The spectral gap from a supersymmetric partner

(a) On the line let W = 2x³ + x + 1/4 and H₋ = −d²/dx² + W² − W′. Its gap Δ is the slowest relaxation rate of the diffusion dX = −2W(X)dt + √2·dB. Bound Δ.
(b) As in (a), with W = 2x³ + x + 2.

Bounds are rounded outwards (lower ones down, upper ones up). Percentages come from the rounded numbers as printed.

(a) With Q = d/dx + W, H₋ = Q†Q annihilates the normalizable exp(−∫W). QQ† has the same spectrum without that zero, so Δ is the lowest level of H = QQ† = −d²/dx² + V, with V = W² + W′. Here V = 4x⁶ + 4x⁴ + x³ + 7x² + x/2 + 17/16.

As H = H₋ + 2W′ and
  2W′ − 2 = 12x² ≥ 0
the Bakry–Émery bound is Δ ≥ 2.

For real w(x), integrating ‖ψ′ + wψ‖² by parts gives H = A†A + U, with A = d/dx + w and U = V + w′ − w². As A†A ≥ 0, Δ ≥ inf U, and a number lies under U if the difference can be written with no negative term.

With w = ax, U = 4x⁶ + 4x⁴ + x³ + (7 − a²)x² + x/2 + a + 17/16, and inf U is largest near a = 2.76. For w = 5x/2,
  w′ = 5/2 and w² = 25x²/4
  U = 4x⁶ + 4x⁴ + x³ + 3x²/4 + x/2 + 57/16
  U − 55/16 = 4x⁶ + 4x⁴ + x³ + 3x²/4 + x/2 + 1/8 = (1/2)(x + 1/2)² + x²(x + 1/2)² + 4x⁶ + 3x⁴ ≥ 0
so Δ ≥ 55/16 > 3.43.

With w = bx³ + ax, U = (4 − b²)x⁶ + (4 − 2ab)x⁴ + x³ + (−a² + 3b + 7)x² + x/2 + a + 17/16, and inf U is largest near a = 2.91 and b = 1.13. For w = x³ + 35x/12,
  w′ = 3x² + 35/12 and w² = x⁶ + 35x⁴/6 + 1225x²/144
  U = 3x⁶ − 11x⁴/6 + x³ + 215x²/144 + x/2 + 191/48
  U − 31/8 = (3/5)(x + 5/12)² + x²(x + 2/3)²[3(x − 2/3)² + 5/54] + (20/27)x²(x + 71/120)² ≥ 0
so Δ ≥ 31/8 > 3.87.

No orthogonality is needed for an upper bound on the partner. Take ψ = φ = e^(−15x²/8), so that ψ′/φ = −15x/4. Averaging over the normalized φ², x is Gaussian with mean 0 and variance 2/15, so ⟨x⟩ = 0, ⟨x²⟩ = 2/15, ⟨x³⟩ = 0, ⟨x⁴⟩ = 4/75 and ⟨x⁶⟩ = 8/225. Then
  kinetic = ⟨225x²/16⟩ = 15/8
  potential = ⟨4x⁶ + 4x⁴ + x³ + 7x² + x/2 + 17/16⟩ = 32/225 + 16/75 + 14/15 + 17/16 = 1693/720
and Δ ≤ 15/8 + 1693/720 = 3043/720 < 4.23.

So 3.87 ≤ Δ ≤ 4.23, a gap of 8.6% of Δ itself. Numerically (uncertified) Δ ≈ 4.183. On the same scale the lower bounds 2.00, 3.43 and 3.87 miss it by 52%, 18% and 7.5%, and the upper by 1.1%.

(b) Here V = 4x⁶ + 4x⁴ + 8x³ + 7x² + 4x + 5.

As H = H₋ + 2W′ and
  2W′ − 2 = 12x² ≥ 0
the Bakry–Émery bound is Δ ≥ 2.

With w = ax², U = 4x⁶ + (4 − a²)x⁴ + 8x³ + 7x² + (2a + 4)x + 5, and inf U is largest near a = −2.00. For w = −2x²,
  w′ = −4x and w² = 4x⁴
  U = 4x⁶ + 8x³ + 7x² + 5
  U − 5 = 4x⁶ + 8x³ + 7x² = x²(x + 2/3)²[4(x − 2/3)² + 14/9] + 2x²(x + 40/27)² + 823x²/729 ≥ 0
so Δ ≥ 5.

With w = bx + a, U = 4x⁶ + 4x⁴ + 8x³ + (7 − b²)x² + (4 − 2ab)x − a² + b + 5, and inf U is largest near a = 1.04 and b = 2.58. For w = 7x/3 + 1,
  w′ = 7/3 and w² = 49x²/9 + 14x/3 + 1
  U = 4x⁶ + 4x⁴ + 8x³ + 14x²/9 − 2x/3 + 19/3
  U − 187/30 = 4x⁶ + 4x⁴ + 8x³ + 14x²/9 − 2x/3 + 1/10 = (x + 2/3)²[4x²(x − 2/3)² + (68/9)(x − 7/51)² + 176/22491] + (10/441)(x + 109/90)² ≥ 0
so Δ ≥ 187/30 > 6.233.

With w = kx³ + bx + a, U = (4 − k²)x⁶ + (4 − 2bk)x⁴ + (8 − 2ak)x³ + (−b² + 3k + 7)x² + (4 − 2ab)x − a² + b + 5, and inf U is largest near a = 0.851, b = 2.39 and k = 0.963. For w = x³ + 7x/3 + 5/6,
  w′ = 3x² + 7/3 and w² = x⁶ + 14x⁴/3 + 5x³/3 + 49x²/9 + 35x/9 + 25/36
  U = 3x⁶ − 2x⁴/3 + 19x³/3 + 41x²/9 + x/9 + 239/36
  U − 53/8 = 3x²(x² − 3/4)² + (23/6)x²(x + 19/23)² + 7x²/3312 + (1/4)(x + 2/9)² + 1/648 ≥ 0
so Δ ≥ 53/8 = 6.625.

Take ψ = (1 + x/2)φ with φ = e^(−5(x + 1/2)²/3), so that ψ′/φ = −5x²/3 − 25x/6 − 7/6. Averaging over the normalized φ², x is Gaussian with mean −1/2 and variance 3/20, so ⟨x⟩ = −1/2, ⟨x²⟩ = 2/5, ⟨x³⟩ = −7/20, ⟨x⁴⟩ = 71/200, ⟨x⁵⟩ = −31/80, ⟨x⁶⟩ = 23/50, ⟨x⁷⟩ = −463/800 and ⟨x⁸⟩ = 6179/8000. Then
  norm = ⟨x²/4 + x + 1⟩ = 1/10 − 1/2 + 1 = 3/5
  kinetic = ⟨25x⁴/9 + 125x³/9 + 85x²/4 + 175x/18 + 49/36⟩ = 71/72 − 175/36 + 17/2 − 175/36 + 49/36 = 9/8
  potential = ⟨x⁸ + 4x⁷ + 5x⁶ + 6x⁵ + 55x⁴/4 + 16x³ + 49x²/4 + 9x + 5⟩ = 6179/8000 − 463/200 + 23/10 − 93/40 + 781/160 − 28/5 + 49/10 − 9/2 + 5 = 24909/8000
and Δ ≤ (9/8 + 24909/8000)/(3/5) = 11303/1600 < 7.065.

So 6.625 ≤ Δ ≤ 7.065, a gap of 6.3% of Δ itself. Numerically (uncertified) Δ ≈ 7.0136. On the same scale the lower bounds 2.000, 5.000, 6.233 and 6.625 miss it by 71%, 29%, 11% and 5.5%, and the upper by 0.73%.